Ground-state phase diagram of the hard-core lattice gas on the square lattice

The infinite square lattice consists of the integer points (x, y), with metric R² = x² + y². Each site has an occupation n = 0 or 1, and H = Σ V nᵢnⱼ − Σ μ nᵢ, counting each pair once, with couplings labelled by symmetry class. No two particles may form a pair of class 1, 2 or 3.

class | R² | example | pairs per site
1 | 1 | (0,0) to (1,0) | 2
2 | 2 | (0,0) to (1,1) | 2
3 | 4 | (0,0) to (2,0) | 2
4 | 5 | (0,0) to (2,1) | 4
5 | 8 | (0,0) to (2,2) | 2
6 | 9 | (0,0) to (3,0) | 2

Bound the ground-state energy per site, E₀, for all real V₄, V₅, V₆ and μ.

With spatial averages θ = ⟨n⟩ and P = ⟨nᵢnⱼ⟩, the energy per site is E = −μθ + 4V₄P₄ + 2V₅P₅ + 2V₆P₆. An inequality that holds in every state of a small cluster can be averaged over all the cluster's symmetry images. That makes it a linear constraint on these moments in any configuration, periodic or not. Below, a, b, c, … are the values on a cluster's sites, in order, and brackets give the classes of their pairs.

On the 4-site cluster a (−2,0), b (1,0), c (0,1), d (0,2) [bc, cd excluded; ac, bd in class 4; ad in 5; ab in 6], the integer N = b+c+d−a has ⟨N⟩ = 2θ and ⟨N²⟩ = 4θ − 2P₅ − 2P₆, so N(N−1) ≥ 0 gives L₁ = θ − P₅ − P₆ ≥ 0.
On the 4-site cluster a (0,0), b (1,0), c (0,1), d (2,2) [ab, ac, bc excluded; bd, cd in 4; ad in 5], N = a+b+c−d has ⟨N⟩ = 2θ and ⟨N²⟩ = 4θ − 4P₄ − 2P₅, so N(N−1) ≥ 0 gives L₂ = θ − 2P₄ − P₅ ≥ 0.
On a (0,−1), b (−2,0), c (1,0), d (0,1) [ac, ad, cd excluded; ab, bd in 4; bc in 6], N = a−b+c+d has ⟨N⟩ = 2θ and ⟨N²⟩ = 4θ − 4P₄ − 2P₆, so N(N−1) ≥ 0 gives L₃ = θ − 2P₄ − P₆ ≥ 0.
On a (0,−1), b (1,−1), c (−1,0), d (0,0), e (1,0), f (2,0), g (0,1), k (1,1) [ab, ac, ad, ae, ag, bd, be, bf, bk, cd, ce, cg, de, df, dg, dk, ef, eg, ek, fk, gk excluded; af, ak, bc, bg, ck, fg in 4; cf in 6], N = a+b+c+d+e+f+g+k has ⟨N⟩ = 8θ and ⟨N²⟩ = 8θ + 12P₄ + 2P₆, so (N−1)(N−2) ≥ 0 gives L₄ = 1 − 8θ + 6P₄ + P₆ ≥ 0.
On a (0,0), b (1,0), c (2,0), d (0,1), e (1,1), f (2,1), g (0,2), k (1,2), l (2,2) [ab, ac, ad, ae, ag, bc, bd, be, bf, bk, ce, cf, cl, de, df, dg, dk, ef, eg, ek, el, fk, fl, gk, gl, kl excluded; af, ak, bg, bl, cd, ck, dl, fg in 4; al, cg in 5], N = a+b+c+d+e+f+g+k+l has ⟨N⟩ = 9θ and ⟨N²⟩ = 9θ + 16P₄ + 4P₅, so (N−1)(N−2) ≥ 0 gives L₅ = 1 − 9θ + 8P₄ + 2P₅ ≥ 0.
On a (1,−1), b (0,0), c (1,0), d (2,0), e (−1,1), f (0,1), g (1,1), k (2,1), l (0,2), m (1,2), o (2,2), add these lines, whose means follow the arrows:
  a + e − 2(b + c + d + f + g + k + l + m + o) → −16θ
  3(ak + em) + 2(bk + bm + cl + co + df + dm + fo + kl) − (af + ce) → 20P₄
  2(bo + dl) − 4ae → 0, in class 5
  −(am + ek) → −2P₆
  ao + eo − (al + de) → 0, in a further class 7, with R² = 10
Over 40 allowed states the least sum is −2, so L₆ = 1 − 8θ + 10P₄ − P₆ ≥ 0.
On a (−1,−1), b (0,−1), c (1,−1), d (2,−1), e (−1,0), f (0,0), g (1,0), k (2,0), l (−1,1), m (0,1), o (1,1), p (2,1), r (−1,2), s (0,2), t (1,2), u (2,2), add:
  −(a + b + c + d + e + k + l + p + r + s + t + u) − 2(f + g + m + o) → −20θ
  ag + am + bk + bl + bo + ce + cm + cp + df + do + eo + es + fp + fr + ft + gl + gs + gu + km + kt + lt + mu + or + ps → 24P₄
  ao + bp + cl + dm + et + fu + gr + ks → 8P₅
  ad + ar + du + ru → 4P₆
Over 146 allowed states the least sum is −2, so L₇ = 1 − 10θ + 12P₄ + 4P₅ + 2P₆ ≥ 0.

These, with the obvious P₄ ≥ 0, P₅ ≥ 0 and P₆ ≥ 0, enclose a polytope with 9 vertices. As E is linear, its least value at a vertex bounds E₀ from below.

vertex | k with Lₖ = 0 | θ | P₄ | P₅ | P₆ | E
I | 1, 2, 3 | 0 | 0 | 0 | 0 | 0
II | 2, 3, 4, 5 | 1/5 | 1/10 | 0 | 0 | (2V₄ − μ)/5
III | 1, 2, 3, 4, 5, 6 | 1/6 | 1/24 | 1/12 | 1/12 | (V₄ + V₅ + V₆ − μ)/6
IV | 5, 7 | 1/7 | 1/28 | 0 | 0 | (V₄ − μ)/7
V | 1, 2, 4, 6 | 1/8 | 0 | 1/8 | 0 | (2V₅ − μ)/8
VI | 4, 5, 6, 7 | 1/8 | 0 | 1/16 | 0 | (V₅ − μ)/8
VII | 1, 3, 5, 6 | 1/9 | 0 | 0 | 1/9 | (2V₆ − μ)/9
VIII | 5, 7 | 1/9 | 0 | 0 | 1/18 | (V₆ − μ)/9
IX | 7 | 1/10 | 0 | 0 | 0 | −μ/10

Periodic structures realize these:
I: the empty lattice.
II: particles only where 2x − y ≡ 0 mod 5 (5-site √5×√5 cell).
III: particles only where 2x − y ≡ 0 mod 6 (6-site cell).
IV: particles only where 2x − y ≡ 0 mod 7 (7-site cell).
V: particles only at (0,0), with periods (2,2), (2,−2) (8-site 2√2×2√2 cell).
VI: particles only where 3x − y ≡ 0 mod 8 (8-site cell).
VII: particles only at (0,0), with periods (3,0), (0,3) (9-site 3×3 cell).
VIII: particles only where 3x − y ≡ 0 mod 9 (9-site cell).
IX: particles only where 3x − y ≡ 0 mod 10 (10-site √10×√10 cell).

As all 9 are realized, the bound is always exact. A realized vertex is a ground state wherever no adjacent vertex (in brackets) is lower, for example:
VII: μ ≥ 2V₆ (I), 9V₄ ≥ 5V₆ + 2μ (II), 3V₄ + 3V₅ ≥ V₆ + μ (III), 18V₅ ≥ 16V₆ + μ (V), 9V₅ ≥ 16V₆ + μ (VI), V₆ ≤ 0 (VIII).
VIII: 9V₄ ≥ 7V₆ + 2μ (IV), 9V₅ ≥ 8V₆ + μ (VI), V₆ ≥ 0 (VII), μ ≥ 10V₆ (IX).
IX: μ ≥ 0 (I), 10V₄ ≥ 3μ (IV), 5V₅ ≥ μ (VI), 10V₆ ≥ μ (VIII).

The last table starts from the box in which each moment has its own range, and admits the Lₖ by cluster size. It counts the region's vertices and those that a structure realizes. The searches whose results were kept took 0.2 s, with candidate clusters and inequalities already listed.

inequalities | vertices | realized | relative volume
none | 16 | 1 | 82000
up to 4 sites | 6 | 1 | 2560
up to 8 sites | 6 | 4 | 1.27
up to 9 sites | 8 | 6 | 1.02
up to 11 sites | 7 | 6 | 1.005
up to 16 sites | 9 | 9 | 1.000